The order of the low levels of LiHeH₂⁵⁺ (line, R = 2.5 bohr)

Two electrons move in the continuum around fixed nuclei: He, Li, H(1) and H(2) lie on a line in that order, with spacing R, where R = 2.5. In atomic units Ĥ = h₁ + h₂ + 1/r₁₂, with h = −∇²/2 − 2/r_He − 3/r_Li − 1/r_H(1) − 1/r_H(2). Energies omit the nuclear repulsion, 1/2.5 + 3/2.5 + 6/2.5 + 2/5 + 3/5 + 2/7.5 ≈ 5.267. The point group is C∞v, of whose rotations about the z axis only multiples of 45° are used to sort the states. Levels are numbered 1¹Σ⁺, 2¹Σ⁺, … in each sector. How much of their order can be proved?

Bounds are rounded outwards (lower ones down, upper ones up). Gaps come from the printed numbers.

The states of h below −1.14 are counted by the eigenvalues above 1 of its Birman–Schwinger kernel. Expanding that in 2024 Sturmians, with a bound on the rest, shows that eigenvalue number 25 is at most 0.967, so there are only 24: 10×σ + 5×π + 2×δ. Gaussian orbitals |i⟩ approximate those, and 2×π + 4×σ more allow for correlation. Bounds on their residuals prove h ≥ Σ eᵢ|i⟩⟨i| − 1.14(1 − P), where P projects on all 32. These are the main ones used below, with their radius about the centre of charge, their mean inverse distance from each kind of centre (which shows where they sit) and their e:

orbital | √⟨r²⟩ | ⟨1/r_He⟩ | ⟨1/r_Li⟩ | ⟨1/r_H(1)⟩ | ⟨1/r_H(2)⟩ | e
1σ | 0.683 | 0.40 | 3.00 | 0.40 | 0.20 | −5.903
2σ | 2.82 | 1.93 | 0.45 | 0.21 | 0.14 | −3.578
3σ | 1.88 | 0.30 | 0.66 | 0.87 | 0.29 | −2.632
1π | 1.76 | 0.40 | 0.80 | 0.35 | 0.19 | −2.427
4σ | 2.2 | 0.71 | 0.83 | 0.32 | 0.18 | −2.392
5σ | 2.8 | 0.25 | 0.54 | 0.76 | 0.45 | −2.035
2π | 2.8 | 0.52 | 0.45 | 0.31 | 0.18 | −1.825

Without repulsion a configuration has its bare energy, the sum of its e. A state with an electron outside P is only known to lie above −5.903 − 1.14 = −7.043, a ceiling on every bound from these orbitals. Bazley's projection restores part of the repulsion: by Cauchy–Schwarz, 1/r₁₂ is at least the operator that is (Q r₁₂ Q)⁻¹ on a set Q of configurations and 0 elsewhere, so that replacement lowers every level. Here Q holds all 1024 products, and the true Ĥ in the same space gives upper bounds (29 s). Each gap is relative to the level's distance below the one-electron ion at −5.901.

level | leading configuration (uncertified) | its bare energy | lower | upper | gap
1¹Σ⁺ | (1σ)² 96% | −5.903 − 5.903 = −11.806 | −10.236 | −10.072 | 3.9%
1³Σ⁺ | 1σ 2σ over 99% | −5.903 − 3.578 = −9.481 | −9.059 | −9.049 | 0.32%
2¹Σ⁺ | 1σ 2σ 98% | −5.903 − 3.578 = −9.481 | −9.051 | −9.037 | 0.45%
2³Σ⁺ | 1σ 3σ 89% | −5.903 − 2.632 = −8.535 | −8.019 | −8.009 | 0.47%
3¹Σ⁺ | 1σ 3σ 85% | −5.903 − 2.632 = −8.535 | −7.994 | −7.977 | 0.82%
3³Σ⁺ | 1σ 4σ 93% | −5.903 − 2.392 = −8.295 | −7.694 | −7.675 | 1.1%
1³Π | 1σ 1π 92% | −5.903 − 2.427 = −8.330 | −7.693 | −7.675 | 1.0%
1¹Π | 1σ 1π 86% | −5.903 − 2.427 = −8.330 | −7.653 | −7.621 | 1.9%
4¹Σ⁺ | 1σ 4σ 83% | −5.903 − 2.392 = −8.295 | −7.615 | −7.563 | 3.1%
4³Σ⁺ | 1σ 5σ 71% | −5.903 − 2.035 = −7.938 | −7.522 | −7.510 | 0.75%
5¹Σ⁺ | 1σ 5σ 57% | −5.903 − 2.035 = −7.938 | −7.494 | −7.471 | 1.5%
2³Π | 1σ 2π 93% | −5.903 − 1.825 = −7.728 | −7.319 | −7.301 | 1.3%
2¹Π | 1σ 2π 90% | −5.903 − 1.825 = −7.728 | −7.314 | −7.294 | 1.4%

The same calculation puts every other level at −7.287 or above, so exactly 5·1 + 2·2 + 4·3 + 2·6 = 33 states lie lower, counting each level's spin and spatial degeneracy. The proved order is 1¹Σ⁺ < {1³Σ⁺, 2¹Σ⁺} < 2³Σ⁺ < 3¹Σ⁺ < {3³Σ⁺, 1³Π} < 1¹Π < 4¹Σ⁺ < 4³Σ⁺ < 5¹Σ⁺ < {2³Π, 2¹Π}, with overlapping enclosures in braces. Repulsion puts 3³Σ⁺ below 1¹Π, although 1σ 4σ starts 0.035 above 1σ 1π.

Separate Temple–Lehmann bounds with correlated Gaussians narrow 1¹Σ⁺ to [−10.08547510, −10.08546530], 1³Σ⁺ to [−9.0498446, −9.0498252] and 1³Π to [−7.679637, −7.678782].

Where one configuration makes up at least half of both a triplet and a singlet of the same symmetry, the best of these enclosures test Hund's rule. The means are those of the pure configuration in each spin:

configuration | levels | ⟨r₁₂⟩ | ⟨1/r₁₂⟩ | singlet − triplet | lower level
1σ 2σ | 1³Σ⁺, 2¹Σ⁺ | 2.48, 2.46 | 0.435, 0.450 | [−0.0011748, 0.0128446] | undecided
1σ 3σ | 2³Σ⁺, 3¹Σ⁺ | 2.04, 1.99 | 0.589, 0.668 | [0.015, 0.042] | triplet
1σ 4σ | 3³Σ⁺, 4¹Σ⁺ | 1.91, 1.85 | 0.635, 0.790 | [0.060, 0.131] | triplet
1σ 1π | 1³Π, 1¹Π | 1.69, 1.58 | 0.712, 0.829 | [0.025782, 0.058637] | triplet
1σ 5σ | 4³Σ⁺, 5¹Σ⁺ | 2.81, 2.78 | 0.469, 0.536 | [0.016, 0.051] | triplet
1σ 2π | 2³Π, 2¹Π | 2.61, 2.60 | 0.441, 0.451 | [−0.013, 0.025] | undecided